The best order of 6 unequal inverse-square repellers in a quartic well

6 classical particles move on the x axis: 2 of kind A (charge q = 1, trap energy 0.25x⁴), 1 of kind B (charge q = 4, trap energy x⁴), 2 of kind C (charge q = 6, trap energy 1.5x⁴) and 1 of kind D (charge q = 9, trap energy 2.25x⁴). A pair at distance r adds qq′/r². Find the order in the ground state, and enclose its energy E₀.

Bounds, including the cost of other orders, are rounded outwards (lower ones down, upper ones up), and the closest rival's energy down and its slack up. Percentages come from the printed bounds.

In a fixed order each pair energy is convex in x′ − x, so it lies above its tangent at trial positions, a constant force 2qq′/r³. The particles then decouple. With G the net force on one from the others, minimizing qx⁴/4 − Gx gives E ≥ E_trial − Σ [qx⁴/4 − Gx + ¾(G⁴/q)^(1/3)] for that whole order. Take ACCBDA at −2.689, −1.808, −0.645, 0.425, 1.615, 2.634. For each later particle, a row gives the distance, the pair energy and the force on that particle.
A₁ | 0.881, 7.73035, 17.549 | 2.044, 1.43612, 1.405 | 3.114, 0.4125, 0.265 | 4.304, 0.48585, 0.226 | 5.323, 0.03529, 0.013
C₂ | 1.163, 26.61602, 45.771 | 2.233, 4.8132, 4.311 | 3.423, 4.60872, 2.693 | 4.442, 0.30408, 0.137
C₃ | 1.07, 20.96253, 39.182 | 2.26, 10.57248, 9.356 | 3.279, 0.55804, 0.34
B₄ | 1.19, 25.42193, 42.726 | 2.209, 0.81973, 0.742
D₅ | 1.019, 8.66751, 17.012
particle | G | qx³ | slack
A₁ | −19.458 | −19.443 | 4.9×10⁻⁶
C₂ | −35.363 | −35.461 | 8.1×10⁻⁵
C₃ | −1.702 | −1.61 | 0.00056
B₄ | 0.29 | 0.307 | 6.8×10⁻⁵
D₅ | 37.989 | 37.911 | 4.4×10⁻⁵
A₆ | 18.244 | 18.275 | 2.2×10⁻⁵
The rows' pair energies sum to 10.10011 + 36.34202 + 32.09305 + 26.24166 + 8.66751, and the trap adds 56.73147. The minimum for ACCBDA is therefore in [170.1750, 170.1759].

trial for ACCBDA | lower | upper | gap/E₀
equal spacing 1.1 from −2.85, matched to the equilibrium | 126 | 173 | 28%
equilibrium rounded to 0.1 | 157 | 171 | 8.2%
equilibrium rounded to 0.01 | 169.96 | 170.19 | 0.14%
equilibrium rounded to 0.001 | 170.17503 | 170.17582 | 0.00046%

The closest rival, ABCCDA, taken at −2.734, −1.967, −0.923, 0.274, 1.606, 2.628, has the unbalanced forces 0.012, 0.063, −0.004, −0.056, 0.032, −0.004, so it can't go below its energy less its slack, 170.719 − 0.002 = 170.717. Certifying all 90 orders (up to reflection) at their equilibria, in interval arithmetic, took 0.1 s. The table has the lowest 14 and the highest two.
rank | order | spacings | E, at least
1 | ACCBDA | 0.88, 1.16, 1.07, 1.19, 1.02 | 170.17577
2 | ABCCDA | 0.77, 1.04, 1.20, 1.33, 1.02 | 170.719
3 | ACBCDA | 0.88, 1.04, 1.06, 1.32, 1.02 | 170.729
4 | ABDCCA | 0.77, 1.19, 1.36, 1.18, 0.89 | 170.997
5 | ACBDCA | 0.88, 1.06, 1.21, 1.32, 0.89 | 171.41
6 | ABCDCA | 0.77, 1.05, 1.36, 1.32, 0.89 | 171.73
7 | AADCCB | 0.52, 0.90, 1.34, 1.19, 1.07 | 172.01
8 | ACCADB | 0.88, 1.16, 0.79, 0.90, 1.20 | 172.23
9 | ADACCB | 1.02, 0.88, 0.78, 1.17, 1.06 | 172.52
10 | AADBCC | 0.52, 0.90, 1.19, 1.07, 1.17 | 172.68
11 | AACCDB | 0.51, 0.78, 1.18, 1.36, 1.21 | 172.75
12 | ADCACB | 1.02, 1.31, 0.77, 0.76, 1.05 | 173.06
13 | ACDACB | 0.88, 1.31, 0.90, 0.79, 1.06 | 173.33
14 | AADCBC | 0.52, 0.90, 1.33, 1.06, 1.05 | 173.42
89 | CBAACD | 1.00, 0.62, 0.42, 0.71, 1.27 | 182.76
90 | CAABCD | 0.70, 0.41, 0.61, 1.02, 1.28 | 183.45
The first equilibrium's energy is at most 170.17578. So 170.17577 ≤ E₀ ≤ 170.17578, and the ground state is ACCBDA. Any inequivalent order costs at least 0.54 more, about 0.32% of E₀.